Width of the third band of the optical lattice −6 cos 2x

An atom on the infinite line has H = −d²/dx² + V with V = −6 cos 2x, of period π, in recoil units. Bound the width of band 3, counting the lowest as 1.

Bounds are rounded outwards (lower ones down, upper ones up). Percentages, and bounds on the width for this V, come from the printed numbers.

V is even, so by Floquet theory gap n lies between the levels aₙ and bₙ that grow out of cos nx and sin nx. Band 3 runs from max(a₂, b₂) to min(a₃, b₃), and bounding all four as below shows that these are a₂ and a₃. Adding the amplitudes gives V ≥ v = −6.

a₂ is the second level among 1, cos 2x, cos 4x, …, where
V × 1 = −6 cos 2x
V cos 2x = −3 − 3 cos 4x
V cos 4x = −3 cos 2x − 3 cos 6x
Twice the mean of f(H − E)g, for f and g up to cos 4x, is the matrix

  [−2E, −6, 0]
  [−6, 4 − E, −3]
  [0, −3, 16 − E]

At E = 6.064 its pivots in Gaussian elimination (exact in sign) are −12.1, 0.904 and −0.0160. As two are negative, min–max gives a₂ < 6.064. On the omitted waves H − E ≥ q² + v − E, where q ≥ 6 is the wave number. So the Schur complement is at least the matrix minus Σ uuᵀ/(q² + v − E), with u each wave's column of couplings. For the lower bound take E = 6.04:

omitted | u | denominator
cos 6x | (0, 0, −3) | 36 − 6 − 6.04 = 23.96

The entries that change are
(3, 3): 9.96 − 9/23.96 ≈ 9.5844

The pivots become −12.1, 0.940 and 0.0113. As only one is negative, a₂ ≥ 6.04.

a₃ is the second level among cos x, cos 3x, cos 5x, …, where
V cos x = −3 cos x − 3 cos 3x
V cos 3x = −3 cos x − 3 cos 5x
V cos 5x = −3 cos 3x − 3 cos 7x
Up to cos 5x the matrix is

  [−2 − E, −3, 0]
  [−3, 9 − E, −3]
  [0, −3, 25 − E]

At E = 9.231 its pivots are −11.2, 0.570 and −0.0107. As two are negative, a₃ < 9.231. For the lower bound take E = 9.221:

omitted | u | denominator
cos 7x | (0, 0, −3) | 49 − 6 − 9.221 = 33.779

The entries that change are
(3, 3): 15.779 − 9/33.779 ≈ 15.51256

The pivots become −11.2, 0.581 and 0.0238. As only one is negative, a₃ ≥ 9.221.

So 3.157 ≤ a₃ − a₂ ≤ 3.191. With other numbers of waves in each sector:

waves | a₂ | a₃ | uncertainty/width | time
2 | [5.3, 6.7] | [8.92, 9.77] | 71% | 3 ms
3 | [6.040, 6.064] | [9.2218, 9.2307] | 1.0% | 2 ms
4 | [6.04518, 6.04530] | [9.223130, 9.223157] | 0.0046% | 2 ms
5 | [6.04519684, 6.04519702] | [9.22313284, 9.22313288] | 6.9×10⁻⁶% | 2 ms

The width therefore lies in [3.17793582, 3.17793604], about 64% of the free value 9 − 4. Against a₃ ≈ 9.223133, the upper bound from three waves, 9.230651, is 0.007518 too high and the lower one, 9.221804, is 0.001329 too low. Aronszajn's projection of V − v on the same waves leaves it 0.000597 too low.

A band's Wannier function is centred on x = 0 if its two edges have the same parity, and on π/2 otherwise (Kohn, Zak). Certified with up to 24 waves, and rounded outwards:

band | bottom | top | centre
1 | a₀ ≥ −2.8344 | a₁ ≤ −2.7853 | 0
2 | b₁ ≥ 2.5190 | b₂ ≤ 3.2770 | 0
3 | a₂ ≥ 6.0451 | a₃ ≤ 9.2232 | 0
4 | b₃ ≥ 9.9155 | b₄ ≤ 16.2728 | 0
5 | a₄ ≥ 16.3387 | a₅ ≤ 25.1871 | 0

Changing one amplitude:

amplitude of cos 2x | width of band 3
−1.5 | [4.80, 4.81]
−3 | [4.34, 4.35]
−6 | [3.17, 3.18]
−12 | [1.26, 1.27]